O(8) quantum rotors on the triangular lattice

Each site of the infinite triangular lattice has a unit vector n with 8 components, whose squared angular momentum L² has levels l(l + 6). A site has 6 neighbours.
H = ½ Σ L_i² − 4 Σ_⟨ij⟩ n_i·n_j.
Bound the ground-state energy per site, e.

Bounds are rounded outwards (lower ones down, upper ones up). Gaps come from the printed bounds.

Write the coupling as −12n·γn, where the matrix γ has 1/6 on bonds. Then −1 ≤ γ ≤ 1, and dropping L² gives e ≥ −12. Next give each bond the share |γ_ij| of its ends' kinetic energy. Its ground state is rotation invariant, and there it is |γ_ij| times the pendulum L² − 24 cos θ, with cos θ = n_i·n_j, which is tridiagonal on the zonal harmonics C_l, since cos θ C_l = ((l + 6)C_(l+1) + l C_(l−1))/(2l + 6). Its off-diagonal entries are negative, so putting any positive numbers in place of the C_l bounds it by the least ratio of a row's value to its C_l. Successive ratios C_l/C_(l−1) = 0.316, 0.241, 0.189, 0.154, 0.163, 1, 1, … give at least −7.584. The shares add up to ½ per site, so e ≥ −3.792.

Completing a square gives L_i² ≥ div F_i − F_i² for any tangent field F_i. For a matrix B = b(γ), let F_i be the part of (Bn)_i tangent to the sphere, and s = n_i·(Bn)_i. Then L_i² ≥ 7(B_ii − s) + s² − (Bn)_i², and s² − 7s ≥ −49/4. What is left of H is a quadratic form in unit vectors, which its extreme eigenvalue bounds, so
e ≥ (7/2) tr b − 49/8 − ½ max(b² + 24γ),
with the trace taken per site and the maximum over −1 ≤ γ ≤ 1. Closed walks give tr γ² = 6/6² = 1/6, tr γ³ = 12/6³ = 1/18, tr γ⁴ = 90/6⁴, tr γ⁵ = 360/6⁵ and tr γ⁶ = 2040/6⁶, while tr γ = 0.
b = 4.8 − 2.5γ has tr b = 4.8 and b² + 24γ = 23.04 + 6.25γ² ≤ 29.29, so e ≥ −3.970.
b = 5 − 2.64γ − 1.26γ² has tr b = 4.79 and b² + 24γ = 25 − 2.4γ − 5.6304γ² + 6.6528γ³ + 1.5876γ⁴ ≤ 25.215, so e ≥ −1.968.
b = 4.99 − 2.45γ − 1.02γ² − 0.57γ³ has tr b ≈ 4.78833 and b² + 24γ = 24.9001 − 0.451γ − 4.1771γ² − 0.6906γ³ + 3.8334γ⁴ + 1.1628γ⁵ + 0.3249γ⁶ ≤ 24.913, so e ≥ −1.823.
The spherical model's b = √(24 − 24γ) has tr b ≥ 4.74088 by Gauss quadrature, so e ≥ −1.532, which is the spin-wave energy less 49/8.

From above, independent rotors with |ψ|² = exp(κ cos θ) have ⟨cos θ⟩ = m(κ) = I₄(κ)/I₃(κ) and energy (7/8)κm − 12m². At κ = 5.4, m = 0.5188 and e ≤ −0.778. The bound from a Jastrow state, |ψ|² = exp(−0.22 × potential energy), is only −0.629. Let |ψ|² be the distribution of the directions of Gaussian vectors, each component with covariance R = (24 + 0.16 − 24γ)^(−1/2), plus 0.016 in every entry. Their correlation ρ ≥ 0.24152 across bonds gives ⟨n_i·n_j⟩ = (1225π/4096)ρ ₂F₁(½, ½; 5; ρ²) ≥ 0.22759. The kinetic energy is ⅛ of the Fisher information under rotations, which forgetting the lengths can't raise. So it is at most 7(R_ii (R⁻¹)_ii − 1) ≤ 1.6452, and e ≤ 1.6452 − 12 × 0.22759 ≤ −1.085.

The table collects the lower bounds, by the degree of b. Gaps to −1.085 are relative to the best trial state's |e|, 1.085.
method | e ≥ | gap | seconds
single bonds | −3.792 | 249% | –
degree 1 | −3.970 | 266% | 0.005
degree 2 | −1.968 | 81% | 0.008
degree 3 | −1.823 | 68% | 0.008
degree 5 | −1.620 | 49% | 0.02
degree 8 | −1.556 | 43% | 0.09
square root | −1.532 | 41% | 0.08
So −1.532 ≤ e ≤ −1.085. Second-order perturbation theory gives −(3 × 16)/56 ≈ −0.857, above a trial state. Spin waves give −12 + 7/2 × 4.741 ≈ 4.59, above a trial state.

With the coupling scaled, and the better lower bound's gap relative to the size of the upper bound:
factor | e ≥ (bonds) | e ≥ (square root) | e ≤ | state | gap
1/8 | −0.07983 | −0.01598 | −0.01327 | Jastrow | 20%
1/4 | −0.3120 | −0.0669 | −0.0517 | Jastrow | 29%
1/2 | −1.152 | −0.297 | −0.220 | Gaussian | 35%
2 | −10.87 | −6.66 | −5.57 | product | 20%
4 | −27.84 | −20.94 | −19.47 | product | 7.6%
16 | −147.72 | −131.76 | −129.13 | product | 2.0%